A conformal image of the disc, of degree 6

The region is the image of |z| < 1 under f = z + z²/4 + z³/12 + z⁴/16 + z⁵/20 + z⁶/24. Bound the lowest eigenvalue λ of the continuum −∇² with a hard wall.

Bounds are rounded outwards (lower ones down, upper ones up). Gaps and percentages come from the printed bounds.

Here f′ = 1 + z/2 + z²/4 + z³/4 + z⁴/4 + z⁵/4. As (1 − z)f′ = 1 − z/2 − z²/4 − z⁶/4 has a positive real part, f is close-to-convex and so one-to-one (Kaplan). Pulled back to the disc, with z = r exp(iθ), the problem is −∇²ψ = λ|f′|²ψ. The area is π(1 + 1/8 + 1/48 + 1/64 + 1/80 + 1/96) ≤ 1.18438π, so with j = 2.4048255…, Faber–Krahn gives λ ≥ j²/1.18438 ≥ 4.882. The trial state 1 − r² gives λ ≤ 1/(1/6 + 1/96 + 1/960 + 1/1920 + 1/3360 + 1/5376) ≤ 5.583. The torsion function solves −∇²w₁ = |f′|² term by term:

source | term of w₁ | ∫source×w₁/π
1 | (1 − r²)/4 | 31/224
r²/4 | (1 − r⁴)/64 | 0.011701
r⁴/16 | (1 − r⁶)/576 | 0.001476
r⁶/16 | (1 − r⁸)/1024 | 0.000891
r⁸/16 | (1 − r¹⁰)/1600 | 0.000597
r¹⁰/16 | (1 − r¹²)/2304 | 0.000428
r × cos θ | (r − r³)/8 × cos θ | 45/3584
r³/4 × cos θ | (r − r⁵)/96 × cos θ | 0.001594
r⁵/8 × cos θ | (r − r⁷)/384 × cos θ | 0.000484
r⁷/8 × cos θ | (r − r⁹)/640 × cos θ | 0.000325
r⁹/8 × cos θ | (r − r¹¹)/960 × cos θ | 0.000234
r²/2 × cos 2θ | (r² − r⁴)/24 × cos 2θ | 0.001277
r⁴/4 × cos 2θ | (r² − r⁶)/128 × cos 2θ | 0.000390
r⁶/8 × cos 2θ | (r² − r⁸)/480 × cos 2θ | 0.000132
r⁸/8 × cos 2θ | (r² − r¹⁰)/768 × cos 2θ | 0.000095
r³/2 × cos 3θ | (r³ − r⁵)/32 × cos 3θ | 0.000567
r⁵/4 × cos 3θ | (r³ − r⁷)/160 × cos 3θ | 0.000191
r⁷/8 × cos 3θ | (r³ − r⁹)/576 × cos 3θ | 0.000069
r⁴/2 × cos 4θ | (r⁴ − r⁶)/40 × cos 4θ | 0.000283
r⁶/4 × cos 4θ | (r⁴ − r⁸)/192 × cos 4θ | 0.000102
r⁵/2 × cos 5θ | (r⁵ − r⁷)/48 × cos 5θ | 1/8064

The last column adds up to m₁ ≤ 0.17191. The disc with the same torsional rigidity πm₁ has a lower level (Kohler-Jobin), so λ ≥ j²/√(8m₁) ≥ 4.9314. Iterate −∇²wₙ₊₁ = |f′|²wₙ exactly, with mₙ = ∫|f′|²wₙ/π and m₀ = area/π. Then wₙ has the energy m₂ₙ₋₁/m₂ₙ, an upper bound, and the variance m₂ₙ₋₂/m₂ₙ − (m₂ₙ₋₁/m₂ₙ)². From below, Payne–Rayner's (∫ψ)² ≥ (4π/λ)∫ψ² gives λ²ⁿ⁺¹ ≥ 4/m₂ₙ, and Temple can use λ₂ ≥ 9.76, twice Faber–Krahn's bound (Krahn–Szegő).

n | m₂ₙ₋₁ | m₂ₙ | variance | Payne–Rayner | Temple | upper | Temple's gap/upper | time so far
1 | 0.171908689 | 0.0333414494 | 8.94 | 4.9320 | 3.214 | 5.157 | 38% | 5 ms
2 | 0.00667348408 | 0.00134269145 | 0.13 | 4.9524 | 4.943 | 4.971 | 0.56% | 20 ms
3 | 0.000270407109 | 5.44680019×10⁻⁵ | 0.004623 | 4.9559 | 4.96354 | 4.964514 | 0.020% | 70 ms

The best mixtures of the first two, three and four iterates put λ in [4.952, 4.966], [4.964237, 4.964283] and [4.964278, 4.964279]. Against the last upper bound, Faber–Krahn is 1.7% too low, and Kohler-Jobin 0.66%.